Heat-bath dynamics of the 3-state Potts chain

Each site of an infinite chain has one of the colours a, b, c. A configuration's weight has a factor 1/4 for each pair of equal neighbours and 4 for each a. At rate 1 each site is redrawn given all the others. Bound the generator's gap Δ in equilibrium.

All bounds are rounded outwards (lower ones down, upper ones up). The percentage width comes from the printed bounds, as does the percentage after “at least”, which is rounded down.

Minus the generator is H = Σhᵢ, with projectors hᵢ = 1 − (conditional average over site i). In each context, with a dot for that site, the odds of a:b:c are
1:4:4 in a·a
4:1:4 in a·b b·a
4:4:1 in a·c c·a
64:1:16 in b·b
16:1:1 in b·c c·b
64:16:1 in c·c

Path coupling gives Δ ≥ κ if a one-site difference between two copies always heals faster, by κ, than it spreads. The difference heals at rate 1, and spreads at the total variation by which it shifts a neighbour's law. When the site beyond is a, b, c, that is:
difference | either side | worst total
a/b | 1/3, 28/81, 4/9 | 8/9
a/c | 1/3, 4/9, 28/81 | 8/9
b/c | 1/3, 23/162, 23/162 | 2/3
So κ = 1 − 8/9 = 1/9.

H² is H plus anticommutators, and only nearby ones can be negative. They obey {hᵢ,hⱼ} ≥ −c(hᵢ + hⱼ), with c the largest canonical correlation below 1 between the two sites, given the rest. The leading cases, one for each nonzero value:
context | joint weights | c²
a··a | [[1,4,4], [4,1,4], [4,4,1]] | 1/9
a··b | [[16,4,16], [64,1,16], [64,4,4]] | 1458x² − 237x + 4 = 0, x = 0.143
b··b | [[256,64,256], [64,1,16], [256,16,16]] | 26244x² − 4945x + 16 = 0, x = 0.185
b··c | [[64,64,16], [16,1,1], [64,16,1]] | 26244x² − 3697x + 16 = 0, x = 0.136
So c ≤ 0.431: H² ≥ (1 − 2c)H gives Δ ≥ 0.138.

The transfer matrix on a, b, c is [[4,4,4], [16,1,4], [16,4,1]]/4. From (4x + 3)(4x² − 9x − 27) = 0 its top eigenvalue is (9 + 3√57)/8, with left vector (1, 0.3695, 0.3695) and right (1, 1.478, 1.478). Unrounded, these give P(aa) = 0.12080, P(ab) = 0.17856, P(ac) = 0.17856, P(ba) = 0.17856, P(bb) = 0.01650, P(bc) = 0.06598, P(ca) = 0.17856, P(cb) = 0.06598, P(cc) = 0.01650.

Upper bounds. A test function Σₓe^(ikx)uₓ gives Δ ≤ f/S, its Dirichlet form over its variance, per site. Below, [w] is 1 where the string w occurs and 0 elsewhere. For u = [a] at k = π, f sums probability × rate × |change|² over one direction of each move that contributes: a(b→a)a 0.12214 × 1/9 × 1; a(b→a)b 0.011284 × 4/9 × 1; a(b→a)c 0.045134 × 4/9 × 1; a(c→a)a 0.12214 × 1/9 × 1; a(c→a)b 0.045134 × 4/9 × 1; a(c→a)c 0.011284 × 4/9 × 1; b(b→a)a 0.011284 × 4/9 × 1; b(b→a)b 0.0010424 × 64/81 × 1; b(b→a)c 0.0041696 × 8/9 × 1; b(c→a)a 0.045134 × 4/9 × 1; b(c→a)b 0.016678 × 64/81 × 1; b(c→a)c 0.0041696 × 8/9 × 1; c(b→a)a 0.045134 × 4/9 × 1; c(b→a)b 0.0041696 × 8/9 × 1; c(b→a)c 0.016678 × 64/81 × 1; c(c→a)a 0.011284 × 4/9 × 1; c(c→a)b 0.0041696 × 8/9 × 1; c(c→a)c 0.0010424 × 64/81 × 1. S is the Fourier sum of the covariances at all distances, and both come from unrounded values. The best few distinct bounds from each length of string, with k the best multiple of π/2 or π/3 for each u:
u | mean | covariance at distance 0, 1, … | k | S | f | Δ ≤
[a] | 0.478 | 0.250, −0.108, 0.0464 | π | 0.6279 | 0.1703 | 0.272
[b] | 0.261 | 0.193, −0.0516, 0.0163 | π | 0.3486 | 0.1604 | 0.461
[a] − [b] | 0.217 | 0.692, −0.267, 0.109 | π | 1.604 | 0.5009 | 0.313
[b] − [c] | 0 | 0.522, −0.0990, 0.0188 | π | 0.766 | 0.471 | 0.615
[aa] | 0.121 | 0.106, 0.0159, −0.00688 | 2π/3 | 0.103 | 0.127 | 1.24
[ab] | 0.179 | 0.147, −0.0319, 0.0138 | π | 0.2588 | 0.1595 | 0.617
[aba] | 0.122 | 0.107, −0.0149, 0.0163 | π | 0.1944 | 0.1446 | 0.744
[bab] | 0.0667 | 0.0623, −0.00445, 0.0126 | π | 0.1065 | 0.1099 | 1.04
Optimizing u on 2, 3, 4, 5 sites (6, 18, 54, 162 parameters, 0.1 s) gives Δ ≤ 0.2712, 0.2704, 0.2704, 0.2704 at k = π.

Lower bounds. Let εₘ be the least nonzero level of m consecutive terms with the worst fixed boundary. Terms more than 1 apart commute, so their products are ≥ 0, and ‖h‖ ≤ 1. Squaring the block and adding its translates, as Knabe did, then gives Δ ≥ (mεₘ − 1)/(m − 1). Gosset and Mozgunov's weights j(m + 1 − j) on the terms give (35/32)(ε₅ − 1/7) at m = 5. A semidefinite program also finds a γ for which H² − γH splits into positive m-term pieces and positive distant products, so Δ ≥ γ.
m | largest matrix | εₘ ≥ | that boundary | Knabe | Gosset–Mozgunov | unknowns in the program | γ | seconds
2 | 9 | 0.5697 | b…b | 0.1394 | 0.1394 | 27 | 0.242 | 0.03
3 | 27 | 0.4646 | b…b | 0.1969 | 0.228 | 324 | 0.2688 | 0.1
4 | 81 | 0.3994 | b…b | 0.1992 | 0.237 | – | not run | 0.02
5 | 243 | 0.3623 | b…c | 0.202 | 0.240 | – | not run | 0.2

So 0.2688 ≤ Δ ≤ 0.2704, a width of 0.59% of the upper bound. The level ε₅ exceeds Δ by at least 33%.